He⁺ in a trap and in an electric field of 0.6, m = 1: finding a lower bound with a short, complete proof

An electron moves at distance r from a nucleus of charge 2 fixed at the origin. A harmonic trap of frequency 0.6 is centred on the origin. An electric field of 0.6 is parallel to z. E is the lowest level with angular momentum 1 about the z axis. In atomic units
  H = −∇²/2 + V, with V = −2/r + 3z/5 + 9r²/50.
A large variational calculation gives a computed E, which guides the searches but is not used in the proofs. The task is to prove a lower bound without a basis set, and to find an upper bound.

The configurations are |z| ≤ r. The lowest state is unique and has no nodes beyond those that its symmetry forces, so it is χ times a function of r and z, where χ = x + iy. As ∇²χ = 0, ∇²(χf) = χΔf, where Δf = ∇²f + 2∇χ·∇f/χ. Then
  |∇r|² = 1, |∇z|² = 1, ∇r·∇z = z/r, Δr = 4/r, Δz = 0.

The local energy of φ = χ exp(−S) is
  W = Hφ/φ = V + ΔS/2 − |∇S|²/2.
For any state ψ of this form, integration by parts gives ⟨ψ|H − W|ψ⟩ = ∫|∇ψ − ψ∇φ/φ|²/2 ≥ 0, so E ≥ inf W (Barta's inequality). Here S must be finite inside the region. It may have cusps, but no kink across a surface, which would add a delta function to W. To be checked by hand, the proof must be short, so allow at most 25 terms in the numerator of W minus a constant, as one fraction in r and z. Limits are for ε → 0⁺. Proved bounds are rounded outwards.

A beam search adds simple terms to S one at a time, within that limit, with constants sized from the variational calculation. At each step it keeps up to three forms of S, judged by their gap to the computed E and the length of the numerator, and in all it tries about 110. The steps below retrace the start of the winning form, and show in hindsight that all but the last fall short of the final bound. Each new term is compared with others that are picked afterwards, from those that do clearly worse, or from the best few of those that are too long for the search.

Start with S = αr + βz, for which
  W = 2(α − 1)/r − α²/2 − β²/2 − αβz/r + 3z/5 + 9r²/50.
A search over simple configurations finds a few that bound inf W from above.
  At r = 2, z = −2 (along −z), W is W₁ = −α²/2 + αβ − β²/2 + α − 37/25.
  At r = 1, z = 1 (along +z), W is W₂ = −α²/2 − αβ − β²/2 + 2α − 61/50.
So inf W ≤ 2W₁/3 + W₂/3 = −α²/2 + αβ/3 − β²/2 + 4α/3 − 209/150 = −59/150 − (3α − β − 4)²/18 − (2β − 1)²/9. Whatever the coefficients, that is at most −0.39.

Some candidates for a term γf, with all the coefficients optimized (computed):
  f | terms in the numerator | best γ | inf W
  z² | 7 | −0.043 | −0.29
  z²/(3 + r)² | 28 | −0.83 | −0.28
  z/(1 + r) | 17 | −0.42 | −0.38
  1/(2 + r + z) | 32 | −1.2 | −0.34
Another candidate within the limit, z²/(2 + r), does better at this step. But the winning form has f = z², for which Δf = 2, so that S = αr + βz + γz².
The winning form has three more terms, r², z/(2 + r) and r²/(2 + r), which raise inf W to about −0.078 (computed). But no short proof is found beyond this step, so stop here.
This step's optimum has α ≈ 1.53, β ≈ 0.601 and γ ≈ −0.0432. To leave room to round the coefficients, aim for E ≥ −0.32. No short proof of that is found, so settle for E ≥ −0.34. The best bound proved along the way is E ≥ −0.12, with S = r + 23z/25 − z²/50 + 9r²/50 − z/(2 + r), but its proof is not short enough to check by hand.

Round the coefficients to fractions one at a time, optimizing the rest again. Repeat with larger denominators, and keep the shortest proof found. With S = 37r/25 + 3z/5 − z²/20,
  ∂S/∂r = 37/25
  ∂S/∂z = 3/5 − z/10
  ΔS = 148/(25r) − 1/10
Multiply W + 0.34 by D = 5000r, which is positive, one part at a time:
  D(V + 0.34) = −10000 + 1700r + 3000rz + 900r³
  DΔS/2 = 14800 − 250r
  D|∇S|²/2 = 5476r + 740z(6 − z) + 25r(6 − z)²
    = 6376r + 4440z − 300rz − 740z² + 25rz²
  N = D(W + 0.34) = 4800 − 4926r − 4440z + 3300rz + 740z² + 900r³ − 25rz²
Put z = 2rv − r, with r ≥ 0 and 0 ≤ v ≤ 1. Then
  N = 4800 − 486r − 2560r² − 8880rv + 875r³ + 3640r²v + 100r³v + 2960r²v² − 100r³v²
    Its terms come closest to cancelling near r = 0.93, v = 1, so try simple squares, including some that are small there, and choose among them by linear programming:
    = 2(47 + 2r)(7 − 3r − 4rv)² + 40r(8 − 4r − 5v)² + 170r(1 − v²)(2 − r)² + 190(1 − 2rv)² + 320rv(1 − v) + 4 + 26r + 2r² + 24rv + 29r³ + 8r²v + 4r³v + 16r²v² + 6r³v²
In the final forms, every term is a product of squares and of factors that are nonnegative in the allowed ranges, so W ≥ −0.34 everywhere, and E ≥ −0.34.

For an upper bound, try ψ = χP exp(−S), with S = αr and P a polynomial. With the parameters optimized (computed), a constant polynomial gives 0.207. Add up to three more terms, one at a time, for as long as each closes at least 5% of the gap to the computed E and leaves the working short.
For the first of them, eight candidates are tried. The best, and a few of those that do clearly worse, would give:
  z²: 0.204
  r²: 0.159
  r²z: 0.142
  z: 0.025
Keep z.
The other seven are tried for the next term, and are listed in the same way:
  z²: −0.003
  rz²: 0.015
  r²: 0.023
Keep z².
The other six are tried for the next term, and are listed in the same way:
  r: −0.005
  rz: −0.004
  r³: −0.019
  rz²: −0.016
Keep r³.

Take S = 3r/2 and P = 76 − 44z + 12z² − r³. By the variational principle E ≤ ⟨WP² + |∇P|²/2⟩/⟨P²⟩, where ⟨X⟩ is the mean of X with weight |χ|² exp(−2S). Here
  W = V + ΔS/2 − |∇S|²/2 = 1/r − 9/8 + 3z/5 + 9r²/50
  P² = 5776 − 6688z + 3760z² − 152r³ − 1056z³ + 88r³z + 144z⁴ − 24r³z² + r⁶
  |∇P|²/2 = 968 − 1056z + 132rz + 288z² − 72rz² + 9r⁴/2
Averaged over directions with weight |χ|², z → 0, z² → r²/5, z³ → 0, z⁴ → 3r⁴/35 and z⁵ → 0. The radial integral has the weight r⁴, with r from 0 to ∞. Every integrand is then a polynomial times an exponential, and ∫rⁿ exp(−kr) = n!/kⁿ⁺¹.
With the exact means, ⟨P²⟩ ≈ 7265 and ⟨WP² + |∇P|²/2⟩ = −5276/45, which proves E ≤ −0.016.

Together, −0.34 ≤ E ≤ −0.016, a window of 0.324.